The spin of four strongly repelling electrons on a nine-dot piece of the triangular lattice

The dots, with one orbital each, lie on a triangular grid:

   1
 2   3   4       5
       6   7   8
         9

The 12 nearest-neighbour bonds are 1–2–3–4, 6–7–8, 1–3, 3–6, 4–6, 4–7, 5–8, 6–9 and 7–9. The Hamiltonian is H = −t Σ hᵢⱼ + U Σ nᵢ↑nᵢ↓, where hᵢⱼ = Σσ (c†ᵢσ cⱼσ + h.c.) hops along a bond. Here t = 1, so energies are in units of t.

This finite Hubbard model holds four electrons, and E(S) is its lowest energy with total spin S. Which spin does the ground state have at large U, and from which U on can that be proved?

Each U that suffices for the proof is rounded up, as are bounds marked ≤. Ratios come from the printed numbers.

The one-electron levels are −3.1572, −1.8851, −1.0513, −0.1848, 0.4426, 1, 1.1960, 1.6092 and 2.0306. The fully polarized state fills the lowest four, for an energy of −6.2784 at any U. Let T be the hopping, P project on states with no doubly occupied dot, and Q = 1 − P. At U = ∞ only PTP is left.

S | multiplets in P | in Q | lowest of T | lowest of PTP
0 | 252 | 288 | −10.0846 | −7.14425
1 | 378 | 252 | −9.2508 | −7.13600
2 | 126 | 0 | −6.2784 | −6.27839

The singlet wins at U = ∞, and since that state feels no repulsion, its energy E* ≈ −7.14425 is an upper bound at every U. For another spin, let γ be the height of PTP above E*, and κ the depth of T below E*, so that Q(H − E*)Q ≥ U − κ. With B = QTP, the Schur complement shows that this spin lies above E* once U > κ + ‖B(PTP − E*)⁻¹B†‖, and more crudely once U > κ + ‖B‖²/γ. For S = 1 the crude value is about 2.1066 + 14.849/0.00825. Keeping all of QHQ gives the exact U at which the spin passes E*. Each value is rounded up and verified (0.3 s in all), and covers every larger U. S = 2 has no states in Q, and stays above E*.

S | κ | γ | ‖B‖² | U that suffices: crude | with the resolvent | with all of QHQ
1 | 2.1066 | 0.00825 | 14.849 | 1802 | 1253 | 1247

So the ground state is a singlet for every U ≥ 1247. The crude test asks for 1.45 times that, and the resolvent for 1.00 times. The singlet's own energy is lower at finite U, and an upper bound found at one U holds for all smaller U. Using it in place of E* extends the proof a step at a time.

from U | E(0) ≤ | first other spin to reach it | proved down to U
1247 | −7.1529 | 1 | 608
608 | −7.1620 | 1 | 394
394 | −7.1716 | 1 | 287
287 | −7.1817 | 1 | 223
223 | −7.1923 | 1 | 181
181 | −7.2034 | 1 | 151
151 | −7.2149 | 1 | 128
128 | −7.2274 | 1 | 110

Together these prove S = 0 for all U ≥ 110, where we stop. Uncertified values of E(S) − E*, for the spins that depend on U, are:

U | S = 0 | S = 1
10 | −0.852 | −0.751
20 | −0.482 | −0.435
50 | −0.207 | −0.186
100 | −0.106 | −0.092
200 | −0.054 | −0.043
500 | −0.022 | −0.012
1000 | −0.011 | −0.002

Other electron numbers N < 9 go the same way, where no spin has over 2600 multiplets.

N | E* | other S | κ | γ | ‖B‖² | U with the resolvent | with all of QHQ
2 | −5.2772 (S = 0) | 1 | −0.2349 | 0.2349 | 0.00 | 0 | 0
3 | −6.4576 (S = 1/2) | 3/2 | −0.3640 | 0.3640 | 0.00 | 0 | 0
5 | −6.9872 (S = 1/2) | 3/2 | 2.4484 | 0.4797 | 14.95 | 29.7 | 24.4
5 | the same | 5/2 | −1.1514 | 1.1514 | 0.00 | 0 | 0